Lower bounds from smaller clusters, for charges (+3, −1, −1, −2) of masses (10, 1, 1, 1)

Four point charges move in continuous three-dimensional space, with H = Σ pᵢ²/2mᵢ + Σᵢ<ⱼ qᵢqⱼ/rᵢⱼ and ħ = 1. Particles 1 to 4 have charges +3, −1, −1, −2 and masses 10, 1, 1, 1. E is the bottom of the spectrum, at zero total momentum, with identical particles symmetric in space. Labels such as 12 name groups of particles. Bound E by splitting H.

Bounds are rounded outwards (lower ones down, upper ones up). Gaps, and percentages of them, come from the printed numbers.

If H is split into pieces, E is at least the sum of their ground energies. An attraction −g/r with kinetic energy νk²/2, where the momentum k is conjugate to the separation, has the ground energy −g²/(2ν). An isolated pair has ν = 1/mᵢ + 1/mⱼ:
attracting pairs | g | ν | energy alone
12, 13 | 3 | 1.1 | −45/11
14 | 6 | 1.1 | −16.36

Drop the repulsions (23, 24, 34) and divide each particle's kinetic energy equally among its attractions. Rounded down, the pairs get ν₁₂ = ν₁₃ = ν₁₄ = 31/30, so E ≥ −½[2 × 9/(31/30) + 36/(31/30)] ≥ −26.130. Better, particle 1 gives all to 14. Then ν₁₂ = ν₁₃ = 1; ν₁₄ = 1.1, and E ≥ −½[2 × 9/1 + 36/1.1] ≥ −25.364.

At zero total momentum p₁ can be eliminated, and any combination Σcₙpₙ with cⱼ − cᵢ = 1 (and c₁ = 0) is conjugate to the separation of i and j. A semidefinite program picks
k₁₂ = p₂ + 0.043p₃ + 0.018p₄, ν₁₂ = 1.091
k₁₃ = 0.043p₂ + p₃ + 0.018p₄, ν₁₃ = 1.091
k₁₄ = 0.072p₂ + 0.072p₃ + p₄, ν₁₄ = 1.099
To three decimals, Σνk² is 1.099p₂² + 1.099p₃² + 1.1p₄² + 0.199p₂·p₃ + 0.199p₂·p₄ + 0.199p₃·p₄, and twice the kinetic energy is 1.1p₂² + 1.1p₃² + 1.1p₄² + 0.2p₂·p₃ + 0.2p₂·p₄ + 0.2p₃·p₄. Unrounded, the latter minus the former is positive semidefinite. So E ≥ −½[2 × 9/1.091 + 36/1.099] ≥ −24.628.

A triple can also keep part of a repulsion. Each takes a positive part of the kinetic form, which fixes its three ν (rounded here, with their shares of the isolated values; the rest of each is spent in triples that lack that pair). Its energy is at least inf (hφ)/φ for its Hamiltonian h and any φ > 0 (Barta). Here log φ is a polynomial of 255 terms in compactified distances, and Bernstein expansions verify the infimum. With optimized shares:
123: potential −0.93/r₁₂ − 0.93/r₁₃ + 1/r₂₃, with ν₁₂ = 0.6376 (58%), ν₁₃ = 0.6376 (58%), ν₂₃ = 1.0317 (52%). Its pair 12 alone would have −0.6782, and the triple is above −0.6878.
124 (and likewise 134): potential −2.07/r₁₂ − 3/r₁₄ + 2/r₂₄, with ν₁₂ = 0.4620 (42%), ν₁₄ = 0.5500 (50%), ν₂₄ = 0.7905 (40%). Its pair 14 alone would have −8.182, and the triple is above −8.2297.
So E ≥ −0.6878 − 2 × 8.2297 ≥ −17.148.

From above, 200 correlated Gaussians give E ≤ −16.990, in ball arithmetic. Relative to that energy:
pieces | E ≥ | gap | seconds
pairs, equal shares | −26.130 | 54% | –
pairs, tuned shares | −25.364 | 49% | –
pairs, mixed momenta | −24.628 | 45% | 0.02
triples | −17.148 | 0.93% | 38
Thus −17.148 ≤ E ≤ −16.990, from the row for triples. Triples close 98% of the gap that pairs leave.

The rest is uncertified. The triples' own trial energies add up to −17.084, so up to about 41% of their gap comes from bounding them, and the rest from the splitting. With the repulsions dropped, the best triples would give about −24.6. In the Gaussian state the repulsion is 0.361 (23) and 3.10 (24, 34), or 45% of the pairs' gap of 7.638. Each triple's mean in that state exceeds its bound. The last column is the loss, relative to |E|, of the best splitting without that triple and its copies.
triple | mean | excess, over all copies | loss without it
123 | −0.6515 | 0.0363 | 3.0%
124 (×2) | −8.1695 | 0.1204 | 35%

The relaxations' optimal ⟨1/r⟩, beside the Gaussian state's:
pairs | coupling | pairs' optimum | triples' optimum | Gaussians
12, 13 | −3 | 2.75 | 0.84 | 0.846
14 | −6 | 5.46 | 5.4 | 5.39
23 | +1 | dropped | 0.21 | 0.361
24, 34 | +2 | dropped | 0.72 | 0.774